Quantum free energy of a tilted sextic well at T = 1

With ħ and Boltzmann's constant 1, H = p²/2 + V on the whole line, and V = (1/2)x⁶ + 2x. Bound F = −T ln Z, where Z = tr e^(−H/T).

Bounds are rounded outwards (lower ones down, upper ones up), and the gaps between them come from the printed numbers, unless stated otherwise.

Take a Gaussian state centred at −8/15 with variances 1/5 in x and 3/2 in p. By Wick, ⟨x⁶⟩ ≈ 0.8977, so ⟨H⟩ ≈ 0.7500 + 0.4489 − 1.0667 ≈ 0.1322. The variances' product is (n + ½)² = 3/10, and that Bose occupation n gives the entropy S = (n + 1)ln(n + 1) − n ln n ≈ 0.1940. Any state has ⟨H⟩ − TS ≥ F (Gibbs–Bogoliubov), so F ≤ −0.0618.

Oscillator states |n⟩ of frequency 11/4 about −1/2 have ⟨H⟩ ≈ 0.060105n³ + 0.46206n² + 2.0376n + 0.011569, whose lowest values are 0.012, 2.571, 6.416, 11.906, 19.402. By Peierls's inequality their Boltzmann factors sum to at most Z, so all those with n ≤ 39 together give F ≤ −0.0644.

From below, V = (3/2)x² + 2x − 1 + P with P = ((1/2)x² + 1)(x² − 1)² ≥ 0. Dropping P lowers every level, and leaves a harmonic well with floor −5/3 at −2/3 and ω² = 3. The floor plus T ln(2 sinh(ω/2T)), about −1.6667 + 0.6713, gives F ≥ −0.9954.

Golden–Thompson, tr e^(A+B) ≤ tr e^A e^B, puts F above its classical value: Z ≤ √(T/2π) ∫e^(−V/T). The first factor is 0.39894, and interval arithmetic puts the integral at most 4.2681, so F ≥ −0.5323. Keeping ω²(x + 3/5)²/2 with the kinetic energy, for ω = 2, Mehler's kernel gives Z ≤ √(ω/(2π sinh(ω/T))) ∫exp((κ(x + 3/5)² − V)/T) with κ = ω²/2 − Tω tanh(ω/2T) ≈ 0.4768. The first factor is 0.29625, and with κ unrounded the integral is at most 4.8176, so F ≥ −0.3558.

Jensen's inequality for paths about their centroid (Feynman–Hibbs) smears V with variance 1/(12T) = 1/12 into (1/2)x⁶ + (5/8)x⁴ + (5/32)x² + 2x + 5/1152. The same formula then bounds Z from below, with an integral of at least 2.91147, so F ≤ −0.1497. Binding paths to their centroid with frequency ω = 3 (Feynman–Kleinert) cuts the variance to v = (T/ω²)(u coth u − 1) ≈ 0.0730208, where u = ω/2T, and adds T ln(sinh u/u) − ω²v/2 ≈ 0.021725. The potential is then about 0.5x⁶ + 0.5477x⁴ + 0.1200x² + 2x + 0.02465. Unrounded, it gives an integral of at least 2.9829, so F ≤ −0.1739.

Another split, picked for its gap in a larger basis, is V = 6x² + 2x − 8 + P with P = ((1/2)x² + 2)(x² − 2)². Now keep P, and let Π project on the harmonic well's lowest states. The levels of ΠHΠ bound F from above. Replacing P by the smaller PΠ(ΠPΠ)⁻¹ΠP (Bazley–Fox) bounds it from below, and changes only finitely many harmonic levels, so the rest sum exactly. Gaps are relative to the estimated mean energy above V's minimum, Δ ≈ 1.71.
states | F ≥ | F ≤ | gap/Δ | time
2 | −0.912 | 0.256 | 68% | <0.01 s
4 | −0.209 | −0.172 | 2.2% | <0.01 s
6 | −0.202 | −0.186 | 0.94% | <0.01 s
8 | −0.1986 | −0.1969 | 0.099% | <0.01 s
12 | −0.19808 | −0.19794 | 0.0082% | <0.01 s
16 | −0.1980357 | −0.1980258 | 0.00058% | <0.01 s
24 | −0.1980340 | −0.1980338 | 1.2×10⁻⁵% | <0.01 s
With 8 states the first levels lie in [−0.088, −0.085], [2.142, 2.145], [4.54, 4.57], [7.46, 7.50], [10.75, 11.10]. With the first split, 12 states would leave an unrounded gap of 0.17% of Δ.

These are the bounds on F over a range of temperatures, with each simple method's parameters chosen anew.
T | harmonic: F ≥ | classical: F ≥ | Mehler: F ≥ | 24 states | Gaussian: F ≤ | Peierls: F ≤ | Hibbs: F ≤ | Kleinert: F ≤
4 | −4.787 | −3.270 | −3.200 | [−3.131, −3.130] | −2.611 | −2.782 | −3.127 | −3.128
2 | −1.893 | −1.040 | −0.937 | [−0.836, −0.835] | −0.555 | −0.598 | −0.823 | −0.827
1 | −0.996 | −0.533 | −0.356 | [−0.199, −0.198] | −0.061 | −0.064 | −0.149 | −0.173
1/2 | −0.793 | −0.648 | −0.337 | [−0.093, −0.092] | −0.007 | −0.007 | 0.090 | −0.039
1/4 | −0.772 | −0.906 | −0.441 | [−0.087, −0.086] | −0.004 | −0.006 | 0.533 | −0.014